Exactly solvable pieces for the SU(3) Heisenberg model on the floret pentagonal lattice, J = (1/2, 1/2, 1)

SU(3) spins, each with three colours, sit on the infinite floret pentagonal lattice (the dual of the tiling 3⁴.6). Its 2D cell has nine sites (A, B1 to B6, C1, C2), and B2(0,−1) is B2 shifted by (0,−1) cells. Each cell's 15 bonds form three symmetry classes:
class 1, J₁ = 1/2: A–B1, A–B2(0,−1), A–B3, A–B4, A–B5(1,0), A–B6 (making six-arm stars)
class 2, J₂ = 1/2: B1–B2, B3–B4(−1,−1), B5–B6 (making dimers)
class 3, J₃ = 1: B1–C1, B2–C2, B3–C1(0,−1), B4–C2, B5–C1, B6–C2(−1,−1) (making three-arm stars)
H = Σ J Pᵢⱼ counts each bond once, and Pᵢⱼ swaps two sites' colours. Bound the ground-state energy per site, e.

Decimal bounds are rounded outwards (lower ones down, upper ones up). Gaps and percentages come from the printed numbers.

Let pₖ be the mean of ⟨P⟩ over class k. The classes have 2/3, 1/3 and 2/3 bonds per site, so e = (1/3)p₁ + (1/6)p₂ + (2/3)p₃. An operator inequality on a small piece, averaged over its symmetry copies, constrains p₁, p₂ and p₃ in any state. Minimizing e under such constraints gives a lower bound. A piece's sites are numbered as listed. The sum C of all swaps within a set equals Σ (column − row) over the boxes of its Young diagram, which has at most three rows, and subsets' diagrams combine by the Littlewood–Richardson rule. Diagrams are given by row lengths, in the order of the C terms.

Single bonds allow −1 ≤ p₁, p₂, p₃ ≤ 1, so e ≥ −7/6, with the optimum p = (−1, −1, −1).

Stars.
(a) On the three-arm star {C1, B1, B5, B3(0,1)}, P₁₂+P₁₃+P₁₄ = C(1…4) − C(2…4) has minimum −2, at [2,1,1] [2,1] (C = −2, 0), and next −1, at [3,1] [3] (C = 2, 3). Its three bonds of class 3 give 3p₃ ≥ −2, which the last optimum's −3 violates.
(b) The three-arm star {B1, A, B2, C1} has the levels of (a). Its bonds 1–2 (class 1), 1–3 (class 2) and 1–4 (class 3) give p₁ + p₂ + p₃ ≥ −2, which the last optimum's −3 violates.
(c) On the six-arm star {A, B1, B3, B4, B6, B2(0,−1), B5(1,0)}, P₁₂+P₁₃+P₁₄+P₁₅+P₁₆+P₁₇ = C(1…7) − C(2…7) has minimum −2, at [3,3,1] [3,3] (C = 1, 3), [4,2,1] [4,2] (C = 3, 5) and [5,1,1] [5,1] (C = 7, 9), and next −1. Its six bonds of class 1 give 6p₁ ≥ −2, which the last optimum's −6 violates.
By (a), (b) and (c), e = (1/6)(3p₃) + (1/6)(p₁ + p₂ + p₃) + (1/36)(6p₁) ≥ −1/3 − 1/3 − 1/18 = −13/18, now at p = (−1/3, −1, −2/3).

Trial states give upper bounds.
A group of n sites, antisymmetrized in n colours, has P = −1 inside. Between groups of n and m sites with s colours in common, ⟨P⟩ = s/(nm).
Colour {A, B3, B6} with 1,2,3, {B1, B5, C1} with 1,2,3 and {B2, B4, C2} with 1,2,3, and repeat in every cell. Then p₁ = (2 × (−1) + 4 × 1/3)/6 = −1/9, p₂ = 1/3 and p₃ = (4 × (−1) + 2 × 1/3)/6 = −5/9, so e ≤ −19/54 < −0.3518.
Random colours have e = 7/18, and the trial state gains 20/27 on that.

Each row keeps the pieces above it, except in the last column. Gaps run from the exact fractions above to the −19/54 of the trial state, relative to that gain.
pieces added | inequalities kept for these pieces (the strongest for each left side) | e ≥ | gap | e ≥ from these and single bonds
single bonds | 6 | −1.1667 | 110% | −1.1667
stars | 6 | −0.7223 | 50% | −0.7223
Of the inequalities kept in all rows together, three aren't printed above, as no bound in the table needs them.

So −0.7223 ≤ e ≤ −0.3518. The trial state leaves slack 1/3 in (a), 5/3 in (b) and 4/3 in (c). Multiplied by 1/6, 1/6 and 1/36, that is 15%, 75% and 10% of the gap of 10/27. With e ≤ −19/54, the inequalities above force −0.334 ≤ p₁ ≤ 0.778; −0.667 ≤ p₃ ≤ −0.111. Separable pairs have p₃ ≥ 0, so there are entangled bonds in class 3.

With unweighted pieces alone, the bound depends on the number of colours as follows:
colours | inequalities that decide | e ≥
2 | 3p₃ ≥ −1 (three-arm star); p₁ + p₂ + p₃ ≥ −1 (three-arm star); 6p₁ ≥ −1 (six-arm star) | −13/36
3 | 3p₃ ≥ −2 (three-arm star); p₁ + p₂ + p₃ ≥ −2 (three-arm star); 6p₁ ≥ −2 (six-arm star) | −13/18
4 | p₂ ≥ −1 (bond); p₃ ≥ −1 (bond); 6p₁ ≥ −3 (six-arm star) | −1
5 | p₂ ≥ −1 (bond); p₃ ≥ −1 (bond); 6p₁ ≥ −4 (six-arm star) | −19/18
6 | p₂ ≥ −1 (bond); p₃ ≥ −1 (bond); 6p₁ ≥ −5 (six-arm star) | −10/9
8 | p₁ ≥ −1 (bond); p₂ ≥ −1 (bond); p₃ ≥ −1 (bond) | −7/6